Counting the levels of a Coulomb, logarithmic and linear potential for strangeonium

In the continuum in three dimensions, H = −2∇² + V(r), in GeV and GeV⁻¹, for two quarks of mass 0.5, with V(r) = −0.25/r + 0.4 ln r + 0.1r. For E = 3.5, 3 and 2.4, limit the number N(ℓ) of levels below E with angular momentum ℓ, and the total Σ(2ℓ + 1)N(ℓ).

Limits and their constants are rounded outwards to the digits shown (lower ones down, upper ones up), before being turned into whole counts. The tables' limits and the percentages come from the printed numbers.

In t = ln r, N(ℓ) counts the levels of −d²/dt² − q below −λ², where λ = ℓ + ½ and q = r²(E − V)/2. At E = 3.5, q = 0.025r(5 + 70r − 2r² − 8r ln r), which peaks at r ≈ 15 and vanishes at 22.6. As q ≤ 105.04 ≤ 10.5², only ℓ ≤ 9 can count (Hardy). Each nodal interval needs its own share of ∫q₊^p dt, where q₊ = max(q, 0) (Bargmann for p = 1, otherwise Glaser–Martin–Grosse–Thirring):
∫q₊ dt ≈ 123.64004, times 1/2, gives N ≤ 61.83/λ
∫q₊² dt ≈ 8739.1, times 3/16, gives N ≤ 1639/λ³
∫q₊⁴ dt ≈ 6.6473×10⁷, times 945/8192, gives N ≤ 7669000/λ⁷
∫√q₊ dt ≈ 18.800, times 2/π, gives N ≤ 11.97, as V is monotonic (Calogero–Cohn)
Solvable wells in t, with y ∝ r^b, give both limits. Morse's c + A(2y − y²) has ⌈(√A − √(λ² − c))/|b| − ½⌉ levels. A negative count means none. Interval arithmetic proves:
(a) Aimed at ℓ = 6, y = (r/14)^(3/2) allows q ≥ −38.64 + 140(2y − y²), so N ≥ ⌈7.388 − 2√(λ² + 38.64)/3⌉.
(b) Aimed at ℓ = 0, y = (r/15)² allows q ≥ 100(2y − y²), so N ≥ ⌈4.500 − λ/2⌉.
(c) Aimed at ℓ = 0, y = (r/15)^(3/2) allows q ≤ 0.01 + 110(2y − y²), so N ≤ ⌈6.493 − 2√(λ² − 0.01)/3⌉.
The table has the three integral limits that depend on λ, which are to be rounded down, and the lettered ones, which are to be rounded up. Then come the range that all the limits prove, Calogero and Cohn's included, and the true N from a validated node count.
ℓ | p=1 | p=2 | p=4 | (a) | (b) | (c) | proved | N
0 | 123.7 | 13200 | 982000000 | 3.23 | 4.25 | 6.17 | 5–7 | 6
1 | 41.3 | 486 | 449000 | 3.12 | 3.75 | 5.50 | 4–6 | 5
2 | 24.8 | 105 | 12600 | 2.92 | 3.25 | 4.83 | 4–5 | 5
3 | 17.7 | 38.3 | 1200 | 2.63 | 2.75 | 4.17 | 3–5 | 4
4 | 13.8 | 17.99 | 206 | 2.27 | 2.25 | 3.50 | 3–4 | 3
5 | 11.3 | 9.86 | 50.4 | 1.85 | 1.75 | 2.83 | 2–3 | 3
6 | 9.52 | 5.97 | 15.7 | 1.39 | 1.25 | 2.17 | 2–3 | 2
7 | 8.25 | 3.89 | 5.75 | 0.89 | 0.75 | 1.50 | 1–2 | 2
8 | 7.28 | 2.67 | 2.40 | 0.36 | 0.25 | 0.83 | 1 | 1
9 | 6.51 | 1.92 | 1.10 | −0.19 | −0.25 | 0.17 | 0–1 | 0
The total, 207, is bracketed by 5 + 12 + 20 + 21 + 27 + 22 + 26 + 15 + 17 = 165 and 7 + 18 + 25 + 35 + 36 + 33 + 39 + 30 + 17 + 19 = 259. For ℓ ≤ 9, Bargmann alone allows 1193, and all the integrals 537. Numerically, as λ rises from ½, N drops at λ ≈ 0.81, 2.58, 4.33, 6.04, 7.74 and 9.42. These have Σλ ≈ 30.92 and Σλ³ ≈ 1619, which are 50% and 99% of their Lieb–Thirring limits, 61.83 and 1639.

At E = 3, q = 0.025r(5 + 60r − 2r² − 8r ln r), which peaks at r ≈ 12 and vanishes at 18.5. As q ≤ 59.55 ≤ 8.5², only ℓ ≤ 7 can count. The integrals are about 70.725, 2831.7, 6919600 and 14.324, so N ≤ 35.37/λ, 531.0/λ³, 798300/λ⁷ and 9.12.
(a) Aimed at ℓ = 5, y = (r/12)^(3/2) allows q ≥ −28.51 + 88(2y − y²), so N ≥ ⌈5.753 − 2√(λ² + 28.51)/3⌉.
(b) Aimed at ℓ = 0, y = (r/12)² allows q ≥ 59(2y − y²), so N ≥ ⌈3.340 − λ/2⌉.
(c) Aimed at ℓ = 0, y = (r/12)^(3/2) allows q ≤ 0.01 + 61(2y − y²), so N ≤ ⌈4.707 − 2√(λ² − 0.01)/3⌉.
ℓ | p=1 | p=2 | p=4 | (a) | (b) | (c) | proved | N
0 | 70.8 | 4250 | 103000000 | 2.17 | 3.09 | 4.39 | 4–5 | 4
1 | 23.6 | 158 | 46800 | 2.05 | 2.59 | 3.71 | 3–4 | 4
2 | 14.2 | 33.99 | 1310 | 1.82 | 2.09 | 3.05 | 3–4 | 3
3 | 10.2 | 12.4 | 125 | 1.49 | 1.59 | 2.38 | 2–3 | 3
4 | 7.86 | 5.83 | 21.4 | 1.09 | 1.09 | 1.71 | 2 | 2
5 | 6.44 | 3.20 | 5.25 | 0.64 | 0.59 | 1.05 | 1–2 | 1
6 | 5.45 | 1.94 | 1.63 | 0.14 | 0.09 | 0.38 | 1 | 1
7 | 4.72 | 1.26 | 0.60 | −0.39 | −0.41 | −0.29 | 0 | 0
The total, 94, is bracketed by 4 + 9 + 15 + 14 + 18 + 11 + 13 = 84 and 5 + 12 + 20 + 21 + 18 + 22 + 13 = 111.

At E = 2.4, q = 0.025r(5 + 48r − 2r² − 8r ln r), which peaks at r ≈ 8.9 and vanishes at 13.7. As q ≤ 26.29 ≤ 5.5², only ℓ ≤ 4 can count. The integrals are about 31.729, 560.04, 266550 and 9.7209, so N ≤ 15.87/λ, 105.1/λ³, 30750/λ⁷ and 6.19.
(a) Aimed at ℓ = 3, y = (r/8.5)^(3/2) allows q ≥ −5.64 + 31(2y − y²), so N ≥ ⌈3.211 − 2√(λ² + 5.64)/3⌉.
(b) Aimed at ℓ = 0, y = (r/8.9)² allows q ≥ 26(2y − y²), so N ≥ ⌈2.049 − λ/2⌉.
(c) Aimed at ℓ = 0, y = (r/8.9)^(3/2) allows q ≤ 0.01 + 27(2y − y²), so N ≤ ⌈2.965 − 2√(λ² − 0.01)/3⌉.
ℓ | p=1 | p=2 | p=4 | (a) | (b) | (c) | proved | N
0 | 31.8 | 841 | 3940000 | 1.59 | 1.79 | 2.64 | 2–3 | 3
1 | 10.6 | 31.2 | 1800 | 1.33 | 1.29 | 1.97 | 2 | 2
2 | 6.35 | 6.73 | 50.4 | 0.91 | 0.79 | 1.30 | 1–2 | 2
3 | 4.54 | 2.46 | 4.78 | 0.39 | 0.29 | 0.64 | 1 | 1
4 | 3.53 | 1.16 | 0.83 | −0.19 | −0.21 | −0.03 | 0 | 0
The total, 26, is bracketed by 2 + 6 + 5 + 7 = 20 and 3 + 6 + 10 + 7 = 26.